Contact forces on a line: energy bounds for AAB, AAC and AABC with masses 2 : 2 : 1

Particles on a continuous line, at zero total momentum, have H = Σpᵢ²/2mᵢ − Σgᵢⱼ δ(xᵢ − xⱼ), with ħ = 1, masses m_A = 2, m_B = 2 and m_C = 1, and couplings g_AA = 2, g_AB = 1, g_AC = 1 and g_BC = 4. Like particles are bosons. Bound the bottom E of the spectrum of AAB, AAC and AABC, and test its stability.

Bounds given as decimals are rounded outwards (lower ones down, upper ones up), and decimal values of ε down. Percentages come from the printed numbers.

Pairs. If the kinetic energy is shared out as Σaᵢⱼpᵢⱼ², with pᵢⱼ conjugate to xᵢ − xⱼ, each attractive pair contributes at least −g²/4a. With μ the reduced mass, the naive a = 1/[2μ(N − 1)], for N particles, drops the pairs' overall motion, and Hall and Post's a = (mᵢ + mⱼ)/(2μΣm) does not. Their optimized version also mixes spectators' momenta into each pᵢⱼ (particles are numbered alphabetically). Percentages are gaps to the best upper bound, relative to its size.
For AAB, the attractive pairs AA and AB get a = (1/4, 1/4) and E ≥ −4 + 2 × (−1) = −6 (60%), or a = (1/3, 1/3) and E ≥ −3 + 2 × (−3/4) = −9/2 (20%). With p₁₂ = (p₁ − p₂)/2 and p₁₃ = (p₁ − p₃)/2 + (1/6)p₂, the shares can be a = (0.4400, 0.2700), rounded down, and E ≥ −4.125 (9.8%).
For AAC, the attractive pairs AA and AC get a = (1/4, 3/8) and E ≥ −4 + 2 × (−2/3) = −16/3 (67%), or a = (2/5, 9/20) and E ≥ −5/2 + 2 × (−5/9) = −65/18 (13%). With p₁₂ = (p₁ − p₂)/2 and p₁₃ = (p₁ − p₃)/2 + (3/10)p₂, the shares can be a = (0.4691, 0.3858), rounded down, and E ≥ −3.428 (7.1%).
For AABC, the attractive pairs AA, AB, AC and BC get a = (1/6, 1/6, 1/4, 1/4) and E ≥ −6 + 2 × (−3/2) + 2 × (−1) − 16 = −27 (119%), or a = (2/7, 2/7, 9/28, 9/28) and E ≥ −7/2 + 2 × (−7/8) + 2 × (−7/9) − 112/9 = −77/4 (56%). With p₁₂ = (p₁ − p₂)/2, p₁₃ = (p₁ − p₃)/2 + (1/28)p₂ − (3/14)p₄, p₁₄ = (p₁ − p₄)/2 + (2/17)p₂ − (3/34)p₃ and p₃₄ = (p₃ − p₄)/2 + (3/22)(p₁ + p₂), the shares can be a = (0.3570, 0.1892, 0.2099, 0.6479), rounded down, and E ≥ −14.00 (14%).

Orderings. Cut space into the orderings of the particles, and split each contact's g into shares y and y′ for the two orderings that meet there. In one ordering, give the particles numbers u that step up by y from left to right. Completing the squares |∂ᵢΨ + 2mᵢuᵢΨ|², with Σmu shifted to 0, absorbs those shares and leaves the energy ε = −2[Σmu² − (Σmu)²/Σm], so E ≥ min ε. One choice is y = g/2. Another is Barta's, 2mᵢuᵢ = −∂ᵢ ln ψ for ψ = exp(−Σκᵢⱼ|xᵢ − xⱼ|) with κ = μg, and then ε is ψ's local energy. Mirror images are counted together.
For AAB, κ = 2 (AA) and 1 (AB).
ordering | ε for y = g/2 | 2mu from ψ | its ε
AAB | −14/3 | −3, 1, 2 | −7/2
ABA | −2 | −3, 0, 3 | −9/2
Halving is limited by AAB, where u = (0, 1, 3/2) and E ≥ −2[13/2 − 5²/6] = −14/3 (24%). Barta's choice is limited by ABA, and gives E ≥ −9/2 (20%).
For AAC, κ = 2 (AA) and 2/3 (AC).
ordering | ε for y = g/2 | 2mu from ψ | its ε
AAC | −18/5 | −8/3, 4/3, 4/3 | −28/9
ACA | −2 | −8/3, 0, 8/3 | −32/9
Halving is limited by AAC, where u = (0, 1, 3/2) and E ≥ −2[17/4 − (7/2)²/5] = −18/5 (12%). Barta's choice is limited by ACA, and gives E ≥ −32/9 (11%).
For AABC, κ = 2 (AA), 1 (AB), 2/3 (AC) and 8/3 (BC).
ordering | ε for y = g/2 | 2mu from ψ | its ε
AABC | −118/7 | −11/3, 1/3, −2/3, 4 | −23/2
AACB | −26 | −11/3, 1/3, −4/3, 14/3 | −175/18
ABAC | −26/7 | −11/3, −8/3, 7/3, 4 | −29/2
ABCA | −166/7 | −11/3, −8/3, 8/3, 11/3 | −217/18
ACAB | −34/7 | −11/3, −8/3, 5/3, 14/3 | −235/18
BAAC | −54/7 | −14/3, −5/3, 7/3, 4 | −31/2
Halving is limited by AACB, where u = (0, 1, 3/2, 7/2) and E ≥ −2[115/4 − (21/2)²/7] = −26 (111%). Barta's choice is limited by BAAC, and gives E ≥ −31/2 (26%).

Best shares. Maximizing min ε, with y + y′ ≥ g at each contact, is a convex problem, whose solution is rounded here. The last column compares its multipliers with the orderings' probabilities in the best one-term trial state, each rounded so that they add up to 1. For AAB:
ordering | y | ε | probability
AAB | 1, 0.314 | −3.767 | 0.717 / 0.741
ABA | 0.686, 0.686 | −3.765 | 0.283 / 0.259
So E ≥ −3.767, and with six decimals in y, E ≥ −3.7664 (0.21%, 0.04 s).
For AAC:
ordering | y | ε | probability
AAC | 1, 0.367 | −3.203 | 0.785 / 0.794
ACA | 0.633, 0.633 | −3.206 | 0.215 / 0.206
So E ≥ −3.206, and with six decimals in y, E ≥ −3.2034 (0.053%, 0.01 s).
For AABC:
ordering | y | ε | probability
AABC | 1, −0.041, 2.086 | −12.38 | 0.236 / 0.252
AACB | 1, −0.511, 1.914 | −12.38 | 0.178 / 0.201
ABAC | 0.374, 1.041, 1.35 | −12.37 | 0.162 / 0.152
ABCA | 0.225, 2, −0.35 | −12.38 | 0.158 / 0.156
ACAB | −0.144, 1.511, 0.775 | −12.37 | 0.125 / 0.121
BAAC | 0.626, 1, 1.144 | −12.38 | 0.141 / 0.118
So E ≥ −12.38, and with six decimals in y, E ≥ −12.370 (0.38%, 0.02 s).

Upper bounds. The state exp(−Σ c × gap between neighbours) is continuous if each rate c depends only on the two groups that the gap separates, and an ordering then has weight Π1/c, as does its mirror image.
For AAB, ψ has c = 3 (A|AB) and 2 (B|AA), and the weighted mean of its ε gives E ≤ −15/4. Rates (3, 2.1) give −3.7555, and a sum of six such terms gives −3.7585 (0.2 s).
For AAC, ψ has c = 8/3 (A|AC) and 4/3 (C|AA), and the weighted mean of its ε gives E ≤ −16/5. Rates (2.7, 1.4) give −3.2002, and a sum of six such terms gives −3.2017 (0.2 s).
For AABC, ψ has c = 11/3 (A|ABC), 14/3 (B|AAC), 4 (C|AAB), 10/3 (AA|BC) and 19/3 (AB|AC), and the weighted mean of its ε gives E ≤ −12.21. Rates (3.8, 4.9, 3.9, 3.8, 6.3) give −12.284, and a sum of six such terms gives −12.323 (2.5 s).

Result. The same method bounds the fragments, whose energies are the break-up thresholds. For AAB, −3.7664 ≤ E ≤ −3.7585. The thresholds obey E(AA) ≥ −2 and E(AB) ≥ −1/2, so AAB is stable by at least 1.7. For AAC, −3.2034 ≤ E ≤ −3.2017. The thresholds obey E(AA) ≥ −2 and E(AC) ≥ −1/3, so AAC is stable by at least 1.2. For AABC, −12.370 ≤ E ≤ −12.323. The thresholds obey E(BC) + E(AA) ≥ −7.334, E(ABC) ≥ −7.059, E(AAB) ≥ −3.767 and E(AAC) ≥ −3.204, and the rest are no lower than the last, so AABC is stable by at least 4.9.